A strict-correlation bound on the ground state of four electrons hopping on 8 sites in a row

A finite lattice model has four spin-polarized electrons, at most one per site. The sites are at A 0, B 1, C 2, D 3, E 4, F 5, G 6, H 7. The Coulomb pair energy 60/r is rounded to w = 60, 30, 20, 15, 12, 10, 9 at distances r = 1, 2, 3, 4, 5, 6, 7. A trap 6r² around D gives the rounded site energies v = A 54, B 24, C 6, D 0, E 6, F 24, G 54, H 96. With n_i counting the particles on site i, the Hamiltonian is Ĥ = T + Σ v_i n_i + W, where W is the total repulsion and T hops with amplitude −t = −20 along the bonds AB, BC, CD, DE, EF, FG, GH. E₀ is its lowest eigenvalue.

Bounds are rounded outwards (lower ones down, upper ones up). Gaps come from the printed numbers.

The pair energies are
   B  C  D  E  F  G  H
A 60 30 20 15 12 10  9
B    60 30 20 15 12 10
C       60 30 20 15 12
D          60 30 20 15
E             60 30 20
F                60 30
G                   60

Upper bounds. Without hopping, the best configuration (list of occupied sites) is ACEG, with repulsion 30 + 15 + 10 + 30 + 15 + 30 = 130 and site energy 120, so E₀ ≤ 250. A trial vector from diagonalizing 70 states gives E₀ ≤ 178.47, with ⟨n⟩ = A 0.56, B 0.47, C 0.67, D 0.44, E 0.72, F 0.36, G 0.63, H 0.15. Gaps are relative to the 71.53 that hopping gains.

Lower bounds. For any potential u, Ĥ = (T + Σ (v_i + u_i) n_i) + (W − Σ u_i n_i). The first part describes free fermions, and is at least the sum of its lowest filled levels, which are rounded down here. The second is classical, and is at least its minimum over the 70 configurations.
1. Take u = 0. The filled levels sum to −29.43 − 9.08 + 9.51 + 26.72 = −2.28. The classical minimum is 113, at ACFH. So E₀ ≥ 110.72 (gap 95%).
2. Take u = −v, which leaves bare hopping. The filled levels sum to −37.59 − 30.65 − 20.00 − 6.95 = −95.19. The classical minimum is 130 + 120 = 250, at ACEG. So E₀ ≥ 154.81 (gap 33%).
3. Take the mean field of the trial occupations, Σ_{j≠i} w_ij ⟨n_j⟩, rounded and shifted: u = (0, 36, 31, 54, 28, 46, 2, 7). The filled levels sum to 9.04 + 21.89 + 39.24 + 45.11 = 115.28. The classical minimum is 130 − 143 = −13, at BDFH. So E₀ ≥ 102.28 (gap 107%).
4. Maximize over u, which is Kohn–Sham theory with the strictly correlated functional, and round: u = (36.5, 73, 78.5, 84, 78.5, 68, 31.5, 0). The filled levels sum to 49.14 + 58.91 + 69.68 + 82.45 = 260.18. The classical minimum is 172 − 267 = −95, at ACDF (tied with ACEG, BDEG and BDFH). So E₀ ≥ 165.18 (gap 19%).

Before u is rounded, mixtures of the free ground states and of the classical minima share one density, A 0.57, B 0.43, C 0.57, D 0.51, E 0.60, F 0.40, G 0.60, H 0.32 (uncertified). The determinant of the filled levels is itself a trial state, with energy at most 183.7. The gap of 13.29 has two sources: the trial vector lies 3.46 above step 4's sum of levels and 9.83 above its classical minimum. Eight of the vector's likeliest configurations are
configuration | repulsion W | Σu | W − Σu above its minimum | probability
ACEG | 30 + 15 + 10 + 30 + 15 + 30 = 130 | 225 | 0 | 0.181
BCEG | 60 + 20 + 12 + 30 + 15 + 30 = 167 | 261.5 | 0.5 | 0.118
BDEG | 30 + 20 + 12 + 60 + 20 + 30 = 172 | 267 | 0 | 0.084
ACEF | 30 + 15 + 12 + 30 + 20 + 60 = 167 | 261.5 | 0.5 | 0.068
ADEG | 20 + 15 + 10 + 60 + 20 + 30 = 155 | 230.5 | 19.5 | 0.057
ACDG | 30 + 20 + 10 + 60 + 15 + 20 = 155 | 230.5 | 19.5 | 0.041
BCEF | 60 + 20 + 15 + 30 + 20 + 60 = 205 | 298 | 2 | 0.041
ACDF | 30 + 20 + 12 + 60 + 20 + 30 = 172 | 267 | 0 | 0.035

Changing the hopping, with u optimized anew and each gap relative to that hopping's gain:
t | E₀ ≥, with u = 0 | E₀ ≥, best u | E₀ ≤ | gap
1 | 148.9 | 248.495 | 249.517 | 212%
3 | 148.1 | 241.58 | 245.87 | 104%
10 | 139.1 | 211.42 | 221.11 | 34%
20 | 110.7 | 165.18 | 178.47 | 19%
30 | 73.5 | 118.12 | 133.43 | 13%
100 | −240.3 | −214.22 | −194.53 | 4.4%